Weighted cluster bounds for the extended Hubbard model on a two-dimensional net with four-rings and four sites per cell at n = 1

Spin-½ electrons move on an infinite two-dimensional lattice with sites A, B, C and D in each cell. Each cell's bonds, with the far end's cell offset in brackets, are of five types:
  α: A–B
  β: A–C, B–D
  γ: C–D
  δ: B–A(0,1)
  ζ: A–A(1,1), B–B(1,1)
Coordination numbers are 5 for A and B, and 2 for C and D.

  H = Σ_bonds [−t T_ij + V q_i q_j] + Σ_sites (U/2) q_i²,

with T_ij = Σ_σ (c†_iσ c_jσ + h.c.) and q_i = n_i − 1. Here t = 1, V = 2 and U = 6. There is n = 1 electron per site, and e is the ground-state energy per site. How well do clusters of 2 to 7 sites bound e from below?

Bounds are rounded outwards (lower ones down, upper ones up), and levels are rounded down unless marked “about”. Unless stated otherwise, gaps and percentages come from the printed numbers.

Single bonds. Sharing each site's terms equally among its bonds writes H as a sum of two-site operators h.
  α, 1 per cell (1 = A, 2 = B): h = −T_12 + 2 q_1 q_2 + 0.6(q_1² + q_2²). With N = 0 to 4 electrons the lowest levels are 3.2, −0.4, −0.4 − 0.4√26 ≥ −2.4397, −0.4 and 3.2.
  β, 2 per cell (1 = A, 2 = C): h = −T_12 + 2 q_1 q_2 + 0.6 q_1² + 1.5 q_2². The levels are 4.1, 1.05 − 0.05√481 ≥ −0.0466, 0.05 − 0.05√1601 ≥ −1.9507, 1.05 − 0.05√481 ≥ −0.0466 and 4.1.
  γ, 1 per cell (1 = C, 2 = D): h = −T_12 + 2 q_1 q_2 + 1.5(q_1² + q_2²). The levels are 5, 0.5, 0.5 − 0.5√17 ≥ −1.5616, 0.5 and 5.
  δ, 1 per cell (1 = B, 2 = A): the same h as α.
  ζ, 2 per cell (1 = A, 2 = A): the same h as α.
The minima add, so e ≥ [−2.4397 + 2 × (−1.9507) − 1.5616 − 2.4397 + 2 × (−2.4397)]/4 ≥ −3.8055.

Upper bounds come from trial states. Uncorrelated sites, filled at random so as to minimize just the on-site terms, have energy 0. A Hartree–Fock state in a doubled cell (densities that differ by up to 1.82 on equivalent sites) gives e ≤ −1.1040. Separate strips holding 25/28 of the bonds, in matrix-product states of bond dimension 50, give e ≤ −0.6484. A gap is the distance from a lower bound to −1.1040, relative to the energy 1.1040 gained over the uncorrelated sites.

Anderson's clusters. Averaging a ground state over the lattice's symmetries keeps its energy and gives equivalent terms equal means. The equivalent sites are A ~ B and C ~ D. So if a cluster operator h has the same total coefficient, for each type of term, as one cell of H, then 4e = ⟨h⟩, which is at least the lowest level λ of h over all sectors of particle number and Sᶻ. Particle–hole symmetry makes a chemical potential unnecessary. A cluster's means refer to the lowest state of h, or to a mixture if there are several. Several clusters (I, II, …) may share h, and then their λ add. In equal sharing, each of them counts once for every symmetric copy that it has per cell. The table gives the lower bound on e when each total is shared equally, and when the shares are optimized. Sites are named by position, so B10 is site B of cell (1,0).
row | sites | shape | bonds | largest sector | equal weights | optimized | gap | seconds
(a) | A00 C00 D00; A00 B00 A11; B00 D00 A01 | path; path; path | 1β 1γ; 1α 1ζ; 1β 1δ | 9 | −2.4568 | −2.2266 | 102% | 0.2
(b) | A00 B00 C00 D00; B00 A01 B11 A12 | 4-ring; 4-ring | 1α 2β 1γ; 2δ 2ζ | 36 | −1.8484 | −1.8484 | 67% | 0.1
(c) | A00 B00 C00 D00; A00 B10 A11 C11 | 4-ring; star | 1α 2β 1γ; 1β 1δ 1ζ | 36 | −2.4107 | −1.9223 | 74% | 0.2
(d) | A00 B00 C00 D00 A11; A00 B00 C00 D00 A01 | 4-ring, one dangling site; 4-ring, one dangling site | 1α 2β 1γ 1ζ; 1α 2β 1γ 1δ | 100 | −2.1836 | −1.9339 | 75% | 0.5
(e) | A00 B00 C00 D00 A01 B11 | 4-ring, two dangling sites | 1α 2β 1γ 1δ 1ζ | 400 | −1.6532 | −1.4679 | 33% | 0.4
(f) | A00 B00 C00 D00 A01 A11 B11 | two 4-rings, one dangling site | 2α 2β 1γ 1δ 2ζ | 1225 | −1.5267 | −1.4207 | 29% | 2
(g) | A00 B10 A11 B11 C11 D11 A22 | 4-ring, three dangling sites | 1α 2β 1γ 1δ 2ζ | 1225 | −1.2974 | −1.2473 | 13% | 0.9
With equal weights (d) loses to some smaller cluster. At equal size, optimized (g) beats (f) despite having fewer bonds.

Number the sites as listed, from 1. Row (a) has bonds β 12, γ 23 in I, α 12, ζ 13 in II and β 12, δ 13 in III. Its optimized weights round to
  h on I = −0.91 T_12 − T_23 + 0.13 q_1² + 3.88 q_2² + 1.02 q_3² + 2.3 q_1 q_2 + 2 q_2 q_3.
  h on II = −T_12 − 2 T_13 + 2.01 q_1² + 0.52 q_2² + 1.89 q_3² + 2 q_1 q_2 + 4 q_1 q_3.
  h on III = −1.09 T_12 − T_13 + 1.2 q_1² + 0.25 q_3² + 1.1 q_2² + 1.7 q_1 q_2 + 2 q_1 q_3.
With 0, 1, 2, … electrons the lowest levels are about 9.33, 0.83, −1.676, −1.674, −1.676, 0.83, 9.33 on I; 10.42, 1.10, −4.355, −4.357, −4.355, 1.10, 10.42 on II; 6.25, 0.63, −2.878, −2.875, −2.878, 0.63, 6.25 on III. The proved minima give e ≥ [−1.6758 − 4.3566 − 2.8780]/4 = −2.2276. A separate certificate, not shown, has less rounded coefficients, and its own minima over all particle numbers give −2.2266.

Row (c) has bonds α 12, β 13 24, γ 34 in I and β 34, δ 23, ζ 13 in II. Its optimized weights round to
  h on I = −T_12 − 1.91(T_13 + T_24)/2 − T_34 + 1.83(q_1² + q_2²)/2 + 5.68(q_3² + q_4²)/2 + 2 q_1 q_2 + 3.35(q_1 q_3 + q_2 q_4)/2 + 2 q_3 q_4.
  h on II = −0.09 T_34 − T_23 − 2 T_13 + 1.95 q_1² + 0.54 q_2² + 1.68 q_3² + 0.32 q_4² + 0.65 q_3 q_4 + 2 q_2 q_3 + 4 q_1 q_3.
The levels are about 14.86, 6.95, 1.08, −1.82, −3.188, −1.82, 1.08, 6.95, 14.86 on I; 11.14, 1.56, −4.505, −4.502, −4.499, −4.502, −4.505, 1.56, 11.14 on II. The proved minima give e ≥ [−3.1881 − 4.5049]/4 ≥ −1.9233. A separate certificate with less rounded coefficients gives −1.9223.

Row (e) has bonds α 12, β 13 24, γ 34, δ 25, ζ 26. Its optimized weights round to
  h = −T_12 − 0.52 T_13 − 1.48 T_24 − T_34 − T_25 − 2 T_26 + 0.72 q_1² + 1.78 q_2² + 1.03 q_5² + 2.47 q_6² + 1.92 q_3² + 4.08 q_4² + 2 q_1 q_2 + 0.52 q_1 q_3 + 3.48 q_2 q_4 + 2 q_3 q_4 + 2 q_2 q_5 + 4 q_2 q_6.
The levels are about 26.00, 11.59, 0.68, −3.99, −5.871, −5.69, −5.872, −5.69, −5.871, −3.99, 0.68, 11.59, 26.00. The proved minimum gives e ≥ −5.8723/4 ≥ −1.4681. A separate certificate with less rounded coefficients gives −1.4679.

Row (g) has bonds α 34, β 35 46, γ 56, δ 23, ζ 13 37. In its certificate, h is the sum over rows of the coefficient times the average of the operators.
operators | equal share | mean at equal shares (uncertified) | optimized coefficient, rounded
T_ij on β bonds, total −2:
  T_35 | 1/2 | 0.27 | −1.43
  T_46 | 1/2 | 0.81 | −0.57
q_i² on A and B, total 6:
  q_1², q_7² | 2/5 | 0.96 | 2.93
  q_2² | 1/5 | 0.96 | 1.47
  q_3² | 1/5 | 0.85 | 0.96
  q_4² | 1/5 | 0.86 | 0.64
q_i² on C and D, total 6:
  q_5² | 1/2 | 0.53 | 4.29
  q_6² | 1/2 | 0.47 | 1.71
q_i q_j on β bonds, total 4:
  q_3 q_5 | 1/2 | −0.45 | 3.33
  q_4 q_6 | 1/2 | −0.42 | 0.67
The terms that leave no choice add −T_34 − T_56 − T_23 − 2(T_13 + T_37)/2 + 2 q_3 q_4 + 2 q_5 q_6 + 2 q_2 q_3 + 4(q_1 q_3 + q_3 q_7)/2.
The levels are about 26.00, 12.72, 1.64, −3.01, −4.989, −4.83, −4.92, −4.988, −4.92, −4.83, −4.989, −3.01, 1.64, 12.72, 26.00. The proved minimum gives e ≥ −4.9892/4 = −1.2473. Equal weights let ⟨T_46⟩ exceed ⟨T_35⟩ by 0.54, and the optimum brings both to about 0.43.

Reweighting (g) gains 0.0501, or 26% of its gap at equal weights. By the unrounded bounds of separate runs, reweighting only T_ij gives 65% of that gain, only q_i² gives 27% and only q_i q_j gives 5%. Reweighting all but T_ij gives 40%, all but q_i² gives 72% and all but q_i q_j gives 92%.

The gap 0.1433 of (g) splits among the terms of H by the difference of their uncertified means:
term | coefficient per site | mean in the bound | in the best trial state | part of the gap
T_ij on α bonds | −0.25 | 0.4941 | 0.2918 | 0.051
T_ij on β bonds | −0.5 | 0.4344 | 0.4177 | 0.008
T_ij on γ bonds | −0.25 | 1.4861 | 1.5160 | −0.007
T_ij on δ bonds | −0.25 | 0.6153 | 0.3377 | 0.069
T_ij on ζ bonds | −0.5 | 0.6153 | 0.3404 | 0.137
q_i² on A and B | 1.5 | 0.7787 | 0.9147 | 0.204
q_i² on C and D | 1.5 | 0.3977 | 0.6829 | 0.428
q_i q_j on α bonds | 0.5 | −0.6565 | −0.8401 | −0.092
q_i q_j on β bonds | 1 | −0.3210 | −0.5727 | −0.252
q_i q_j on γ bonds | 0.5 | −0.3528 | −0.6531 | −0.150
q_i q_j on δ bonds | 0.5 | −0.6750 | −0.8437 | −0.084
q_i q_j on ζ bonds | 1 | −0.6750 | −0.8440 | −0.169

Result: −1.2473 ≤ e ≤ −1.1040, a gap of 13%. The lower bound comes from row (g), as worked above.